Bounds on the magnetization of the Hubbard model of polythiophene

An infinite chain of C4H2S units is modelled by one π orbital on each of the sites A, B, C, D (carbon); E (sulfur). Each cell's bonds, with the far end's cell offset in brackets, are of four types:
  α: A–B, C–D, with t = 2.6
  β: B–C, with t = 2.2
  γ: D–A(1), with t = 2.2
  δ: A–E, D–E, with t = 1.7
Coordination numbers are 3 for A and D, and 2 for B, C and E.

  H = −Σ_bonds t T_ij + Σ_sites (U/2) q_i²,

with T_ij = Σ_σ (c†_iσ c_jσ + h.c.) and q_i = n_i − Z_i. Here U = 6; Z = 1 on A, B, C and D; Z = 2 on E. Energies are in eV. There are n = 6/5 electrons per site, or 6 per cell. Let m be twice the total Sᶻ per site, and e(m) the lowest energy per site at that m. How large can m be in a ground state, with and without a field term −b m?

Bounds are rounded outwards (lower ones down, upper ones up), and the lines' intercepts down; a tiny safety margin can shift even round values. Percentages come from the printed numbers, and the percentage of saturation is rounded up.

Lower bounds come from Anderson's argument. In a symmetry-averaged state equivalent terms have equal means, so one cell of H − μ Σ q_i − 2bSᶻ has the same mean as any cluster operator h with the same total coefficient for each type of term. That mean is at least the lowest level of h over all particle numbers, or the sum of these if several clusters share h. The equivalent sites are A ~ D and B ~ C. The coefficients are optimized on the sites C0 D0 E0 A1 (I) and A0 B0 C0 D0 (II), and then on D0 A1 B1 C1 D1 E1 A2, in 3 s a point. Sites are named by position, so B1 is site B of cell 1. Upper bounds are from matrix-product states of bond dimension up to 56. The gap between the two is given relative to the energy 1.732 that the lowest trial state gains over uncorrelated sites, filled at random so as to minimize just the on-site terms. These have energy 0.

At m = 1/5, with sites numbered from 1 as listed, the coefficients on four sites, at μ = 0.38 and b = 1.11, round to
  h on I = −2.53 T_12 − 2.2 T_24 − 3.4 T_23 + 5.29 q_2² + 0.4 q_4² + 0.89 q_1² + 3 q_3² − 0.93 q_2 + 0.3 q_4 + 0.21 q_1 − 0.38 q_3 − 2.75 Sᶻ_2 − 0.03 Sᶻ_4 − 0.31 Sᶻ_1 − 2.22 Sᶻ_3.
  h on II = −2.67(T_12 + T_34)/2 − 2.2 T_23 + 0.31(q_1² + q_4²)/2 + 5.11(q_2² + q_3²)/2 − 0.13(q_1 + q_4)/2 − 0.97(q_2 + q_3)/2 − 1.66(Sᶻ_1 + Sᶻ_4)/2 − 4.13(Sᶻ_2 + Sᶻ_3)/2.
With 0, 1, 2, … electrons the lowest levels are about 19.76, 6.72, −1.29, −4.69, −5.824, −5.829, −5.20, −2.20, 6.16 on I; 6.52, −0.05, −3.04, −4.55, −4.747, −4.746, −3.53, −1.33, 4.32 on II. The proved minima give e ≥ [−5.8287 − 4.7467 + 1.11]/5 ≥ −1.894. A separate certificate, not shown, has less rounded coefficients, and its own minima over all particle numbers give −1.892.

At m = 2/3, the coefficients on four sites, at μ = 0.85 and b = 2.99, round to
  h on I = −3.81 T_12 − 2.2 T_24 − 3.4 T_23 + 6.06 q_2² − 0.39 q_4² + 2.51 q_1² + 3 q_3² − 0.79 q_2 − 0.62 q_4 − 1.07 q_1 − 0.85 q_3 − 7.88 Sᶻ_2 − 2.55 Sᶻ_4 − 4.02 Sᶻ_1 − 5.98 Sᶻ_3.
  h on II = −1.39(T_12 + T_34)/2 − 2.2 T_23 + 0.33(q_1² + q_4²)/2 + 3.49(q_2² + q_3²)/2 − 0.29(q_1 + q_4)/2 − 0.63(q_2 + q_3)/2 − 1.53(Sᶻ_1 + Sᶻ_4)/2 − 7.94(Sᶻ_2 + Sᶻ_3)/2.
The levels are about 24.36, 8.28, −1.89, −6.22, −8.793, −8.793, −8.791, −6.47, 5.70 on I; 4.74, −1.59, −3.76, −4.37, −4.735, −4.731, −4.42, −2.81, 2.90 on II. The proved minima give e ≥ [−8.7932 − 4.7351 + 2.99 × 10/3]/5 ≥ −0.713. A separate certificate with less rounded coefficients gives −0.712.

The table's other lower bounds, including all those on 7 sites, come from separate certificates that are not shown. Unless stated otherwise, what follows uses the better lower bound in each row. Full polarization is m = 4/5. Each certificate holds at every m, as a line of slope b below e(m).
m | lower bound, 4 sites | lower bound, 7 sites | upper bound | gap | the better bound's line
0 | −2.022 | −1.817 | −1.732 | 4.9% | −1.817
1/5 | −1.892 | −1.633 | −1.526 | 6.2% | −1.906 + 1.362m
2/5 | −1.492 | −1.225 | −1.169 | 3.2% | −2.213 + 2.468m
8/15 | −1.108 | −0.895 | −0.860 | 2.0% | −2.215 + 2.474m
3/5 | −0.911 | −0.729 | −0.703 | 1.5% | −2.222 + 2.488m
2/3 | −0.712 | −0.563 | −0.545 | 1.0% | −2.222 + 2.488m
4/5 | −0.292 | −0.232 | −0.226 | 0.35% | –
At full polarization any large enough b will do, so no line is listed.

Without a field, no line may lie above a trial energy at the ground state's m. Here the state with m = 0 reaches −1.732, so m ≤ (−1.732 + 1.906)/1.362 ≤ 0.13. That is 17% of saturation at most. By convexity and spin reversal e(0) is the minimum, so full polarization costs at least −0.232 + 1.732 = 1.5 and at most −0.226 + 1.817 = 1.591 eV per site. To beat the state with m = 8/15, saturation needs b ≥ (−0.232 + 0.860)/(4/15) ≥ 2.355.

In a field, m minimizes e − bm. A line a + sm and a trial value Φ of e − bm then require a + (s − b)m ≤ Φ.
  At b = 0.5 the state with m = 0 reaches −1.732, so m ≤ (−1.732 + 1.906)/(1.362 − 0.5) ≤ 0.21.
  At b = 1 the state with m = 0 reaches −1.732, so m ≤ (−1.732 + 2.213)/(2.468 − 1) ≤ 0.33.
  At b = 1.5 the state with m = 1/5 reaches −1.826, so m ≤ (−1.826 + 2.215)/(2.474 − 1.5) ≤ 0.40.
  At b = 2 the state with m = 2/5 reaches −1.969, so m ≥ (−1.969 + 1.906)/(1.362 − 2) ≥ 0.09 and m ≤ (−1.969 + 2.222)/(2.488 − 2) ≤ 0.52.

Convexity also brackets the field that holds a given m between chords:
  m = 1/5: b ≥ (−1.633 + 1.732)/0.2 ≥ 0.49 and b ≤ (−0.860 + 1.633)/(1/3) ≤ 2.32
  m = 2/5: b ≥ (−1.225 + 1.526)/0.2 ≥ 1.50 and b ≤ (−0.226 + 1.225)/0.4 ≤ 2.50
  m = 8/15: b ≥ (−0.895 + 1.169)/(2/15) ≥ 2.05 and b ≤ (−0.226 + 0.895)/(4/15) ≤ 2.51
  m = 3/5: b ≥ (−0.729 + 1.169)/0.2 ≥ 2.20 and b ≤ (−0.226 + 0.729)/0.2 ≤ 2.52
  m = 2/3: b ≥ (−0.563 + 1.169)/(4/15) ≥ 2.27 and b ≤ (−0.226 + 0.563)/(2/15) ≤ 2.53